The vertical singlet–triplet gap of OCl⁺, by partitioning

OCl⁺ has a bond of 1.48 Å, with z pointing from O to Cl. Ĥ is the Coulomb Hamiltonian of 12 electrons (12 more are frozen) in 8 orbitals: 5σ² 6σ² 7σ² 2π⁴ 3π² of Hartree–Fock (ROHF) in cc-pVTZ, and the virtual combination closest to the STO-3G space. Its rounded integrals define a finite-basis problem, not the continuum one. Energies are in mEh, with totals counted from E(ROHF) = −533.904 Eh. The spin-averaged Fock levels are 5σ −1867 (68% on O), 6σ −1383 (63% on Cl), 7σ −1052 (58% on O), 2π −963 (73% on Cl), 3π −616 (72% on O) and 8σ −18 (63% on Cl). Percentages are uncertified weights of orbitals on atoms and, below, of vectors in excitations i → a of the ROHF determinant (only the largest are listed). The active orbitals are then relaxed to minimize the mean energy of the two states below (CASSCF), and keep their names.

Bound G = E(triplet) − E(singlet) between the lowest states of each spin in these orbitals (labels in C₂v), from growing sets of perturbatively selected configurations. Bounds are rounded outwards. Widths are taken from the printed bounds; other table entries, intermediate steps and diagnostics use unrounded values.

As an exception, the bounds on G come from the printed bounds on the two energies. The Ritz bound U is rounded up.

Each set starts from the heaviest configuration in its spin's lowest state, as found by an untimed diagonalization. The kept configurations give a Ritz bound U, with residual r. Replacing Ĥ's block among the others by anything smaller gives a lower bound, as a small Schur complement. Two choices are a flat floor q, and a scaled diagonal U + κ(D − U), with D each configuration's mean energy. The best q and κ are found from that whole block, and proved by Cholesky factorizations. For small r, the scaled bound is usually about U − e₂/κ, where e₂ = Σr²/(D − U) is the second-order correction.

The singlet (104 ¹A₁ states) starts from another filling of 3π². Left outside is a state that is 84% other fillings of 3π², too low for a useful κ. With a residual norm of 385.26 and q = −40, the flat bound is 20.93 − √(60.93² + 385.26²) ≈ −369.2.
kept | ms | U | ‖r‖ | q | flat bound | e₂ | κ | scaled bound | state that limits κ
1 | 3 | 81.9 | 385 | −40 | −369.2 | – | – | – | 84% other fillings of 3π²
3 | 3 | 33.6 | 314 | 245 | −231.4 | 86.4 | 0.38 | −158.4 | 69% 2π → 3π
8 | 3 | −12.0 | 230 | 270 | −159.7 | 32.0 | 0.47 | −86.0 | 66% 2π → 3π
15 | 4 | −31.9 | 174 | 459 | −109.8 | 15.7 | 0.62 | −62.4 | 44% 3π² → 8σ²
27 | 4 | −42.0 | 118 | 459 | −92.5 | 6.58 | 0.65 | −55.1 | 41% 3π² → 8σ²
47 | 5 | −47.9 | 51.0 | 745 | −51.8 | 1.04 | 0.67 | −49.7 | 41% 3π² → 8σ²
With 27 kept, the scaled bound is 6.0 under the uncertified −49.081, and the flat one 43. Plain U − e₂ is no bound: with 8 kept it gives −44.0, above that −49.081.

The triplet (96 ³A₂ states) starts from ROHF's occupations. Its largest second-order terms are 58.5 (7σ 2π → 3π 8σ), 21.3 (2π² → 3π²) and 13.9 (7σ² → 8σ²). With a residual norm of 348.44 and q = 89, the flat bound is 46.99 − √(42.01² + 348.44²) ≈ −304.0.
kept | ms | U | ‖r‖ | q | flat bound | e₂ | κ | scaled bound | state that limits κ
1 | 4 | 5.0 | 348 | 89 | −304.0 | 118 | 0.28 | −220.9 | 93% 2π → 3π
5 | 3 | −31.8 | 263 | 98 | −244.0 | 57.4 | 0.38 | −146.4 | 91% 2π → 3π
9 | 4 | −52.0 | 223 | 162 | −195.7 | 30.9 | 0.53 | −108.0 | 78% 2π → 3π
14 | 3 | −64.3 | 184 | 509 | −122.8 | 19.2 | 0.67 | −94.7 | 46% 7σ → 8σ
26 | 3 | −72.4 | 143 | 850 | −95.5 | 10.2 | 0.71 | −87.4 | 25% 7σ 2π² → 3π² 8σ
43 | 4 | −81.3 | 49.6 | 859 | −84.3 | 1.06 | 0.74 | −82.9 | 40% 6σ 2π² → 3π² 8σ
With 26 kept, the scaled bound is 5.1 under the uncertified −82.335, and the flat one 13. Ignoring the signs outside the kept 26, as Gershgorin's discs do, would cut κ from 0.71 to 0.07.

Factorizations show that no other symmetry of either spin in this space falls below its bound. Row by row, with the better lower bound, G lies in [−302.8, 374.2], [−180.0, 126.6], [−96.0, 34.0], [−62.8, −1.9], [−45.4, −17.3] and [−35.0, −31.6]. The last is [−0.953, −0.859] eV, with a width of 10% of the uncertified |G| = 33.25 mEh. In this space the triplet is lower, as row 4 is the first to show.

Varying O–Cl, with new orbitals and about 45% kept:
O–Cl | singlet | energy | triplet | energy | G
1.30 Å | ¹A₁, 95% other fillings of 3π² | [7.73, 7.93] | ³A₂, 96% ROHF's occupations | [−26.93, −26.31] | [−34.86, −34.04]
1.48 Å | ¹A₁, 86% other fillings of 3π² | [−49.7, −47.9] | ³A₂, 90% ROHF's occupations | [−82.9, −81.3] | [−35.0, −31.6]
1.70 Å | ¹A₁, 55% other fillings of 3π² | [−40.7, −32.0] | ³A₂, 71% ROHF's occupations | [−72.0, −64.8] | [−40.0, −24.1]
2.00 Å | ¹A₁, 41% 2π → 3π | [−243.0, 11.6] | ³A₂, 53% ROHF's occupations | [−16.4, −12.7] | [−28.0, 230.3]
2.40 Å | ¹A₁, 67% 7σ 2π → 3π 8σ | [−121.2, 40.8] | ³A₂, 58% 7σ 2π → 3π 8σ | [41.9, 43.1] | [1.1, 164.3]

So G has opposite signs at 1.70 Å and 2.40 Å.